Is Seidl's plan optimal for three electrons with a softened Coulomb repulsion?

On a continuous line, the unit cells from x = 0 to 12 have constant densities ρ = A 0.4, B 0.2, C 0.1, D 0.1, E 0.3, F 0.4, G 0.5, H 0.4, J 0.2, K 0.1, L 0.1, M 0.2. Pairs at distance d repel with w = 1/√(d² + 16). V is the least mean repulsion of any plan, a joint distribution of the 3 positions with density ρ.

Bounds on V are rounded outwards (lower ones down, upper ones up), and percentages come from the printed numbers. Numbers after “at least” are rounded down, and those after “within” up, as is the constant κ.

With ∫xρ = 16.9 and ∫x²ρ = 125.40, the mean d² of a pair is at most (125.40 − 285.61/3) ≈ 30.2, which would need a fixed centre of mass. As w is falling and convex in d², V ≥ 0.441.

The running totals of ρ are 0.4, 0.6, 0.7, 0.8, 1.1, 1.5, 2, 2.4, 2.6, 2.7, 2.8, 3. Seidl's plan puts particles where they reach t, t + 1 and t + 2, for t uniform in (0, 1), moving linearly through
t | positions | repulsion, at the unrounded positions
0 | 0, 4.67, 7 | 0.503
0.1 | 0.25, 5, 7.25 | 0.503
0.4 | 1, 5.75, 8 | 0.503
0.5 | 1.5, 6, 8.5 | 0.502
0.6 | 2, 6.2, 9 | 0.501
0.7 | 3, 6.4, 10 | 0.500
0.8 | 4, 6.6, 11 | 0.502
1 | 4.67, 7, 12 | 0.492
Integrating over t gives V ≤ 0.5010857. The plan would be optimal if w were convex in d, but w is concave below d ≈ 2.83. The tangent at d = 5.09 stays under w down to 0, and using it on that stretch makes w convex and gives V ≥ 0.4915797. The two differ because neighbours come within 2.25.

A plan on cell centres becomes a continuous one, with the same distances, when all particles slide together across their cells. This one gives V ≤ 0.5018:
probability | cells | d | repulsion, rounded
0.2 | AFH | 5, 7, 2 | 0.1562 + 0.1240 + 0.2236 = 0.5038
0.2 | AFJ | 5, 8, 3 | 0.1562 + 0.1118 + 0.2000 = 0.4680
0.2 | BGH | 5, 6, 1 | 0.1562 + 0.1387 + 0.2425 = 0.5374
0.1 | CGL | 4, 8, 4 | 0.1768 + 0.1118 + 0.1768 = 0.4654
0.1 | DGM | 3, 8, 5 | 0.2000 + 0.1118 + 0.1562 = 0.4680
0.1 | EEK | 0, 5, 5 | 0.2500 + 0.1562 + 0.1562 = 0.5624
0.1 | EGM | 2, 7, 5 | 0.2236 + 0.1240 + 0.1562 = 0.5038

For a lower bound, take any plan and round each coordinate up or down at random, independently and without bias, to a mesh of spacing h. That adds a variance of h²/6 on average, so if w″ ≤ κ the repulsion rises by at most κh²/6 for each pair, or κh²/2 in all. Here w″ peaks at d² = 24, and κ = 0.00317 suffices. Whatever the plan, each cell's weight goes equally to its ends, giving node occupations m. So for any potential u on the nodes, the rounded plan costs at least the mesh bound, Σmu + min(repulsion − Σu), minimized over all their configurations. For h = 1, with an optimal u rounded:
x = 0, 1, 2, 3, 4, 5, 6, 7, 8, 9, 10, 11, 12: m = 0.2, 0.3, 0.15, 0.1, 0.2, 0.35, 0.45, 0.45, 0.3, 0.15, 0.1, 0.15, 0.1; u = 0.0031, 0.0359, 0.0709, 0.1088, 0.1468, 0.1733, 0.1763, 0.1702, 0.1406, 0.1026, 0.0647, 0.0297, 0
Rounded down, Σmu is 0.34734 and the minimum is 0.15097, with particles at 3, 6 and 9.

Finer meshes, with upper bounds from sliding plans across cells of side h (the best of which stands for V in gap/V), give
h | nodes | mesh bound | κh²/2, rounded up | V ≥ | V ≤ | gap/V | time
1 | 13 | 0.4983 | 0.0016 | 0.4967 | 0.5018 | 1.0% | 0.03 s
1/2 | 25 | 0.49964 | 0.00040 | 0.49924 | 0.50039 | 0.23% | 0.02 s
1/4 | 49 | 0.499871 | 0.000100 | 0.499771 | 0.500070 | 0.060% | 0.04 s
1/8 | 97 | 0.499935 | 0.000025 | 0.499910 | 0.499984 | 0.015% | 0.1 s
1/16 | 193 | 0.4999489 | 0.0000062 | 0.4999427 | 0.4999622 | 0.0039% | 0.8 s
1/32 | 385 | 0.4999538 | 0.0000016 | 0.4999522 | 0.4999569 | 0.00094% | 6 s

In the finest mesh plan, particles can coincide, and the centre of mass has variance 1.2, against 1.6 in Seidl's. A particle's mean distance to its nearest neighbour, by its cell, is (uncertified)
cell | A | B | C | D | E | F | G | H | J | K | L | M
Seidl's plan | 4.74 | 4.49 | 3.80 | 3.00 | 2.41 | 2.28 | 2.75 | 2.26 | 2.51 | 3.20 | 4.00 | 4.70
mesh plan | 5.01 | 4.95 | 3.57 | 2.86 | 1.48 | 2.71 | 1.91 | 1.57 | 2.89 | 3.56 | 5.03 | 5.00

The best of these bounds are 0.4999522 ≤ V ≤ 0.4999569, so Seidl's plan is too high by at least 0.22%. Changing the range in w = 1/√(d² + s), and taking the better of the mesh h = 1/16 and the bounds from Seidl's plan:
s | V ≥ | V ≤ | Seidl's plan | which is
1 | 0.7313 | 0.7314 | 0.7314 | optimal, as the tangent at d = 1.28 leaves w unchanged at all its distances
6.25 | 0.610794 | 0.610822 | 0.610822 | within 0.0046%, but not proved optimal
42.25 | 0.37031 | 0.37032 | 0.37413 | too high by at least 1.0%
144 | 0.229724 | 0.229727 | 0.231402 | too high by at least 0.72%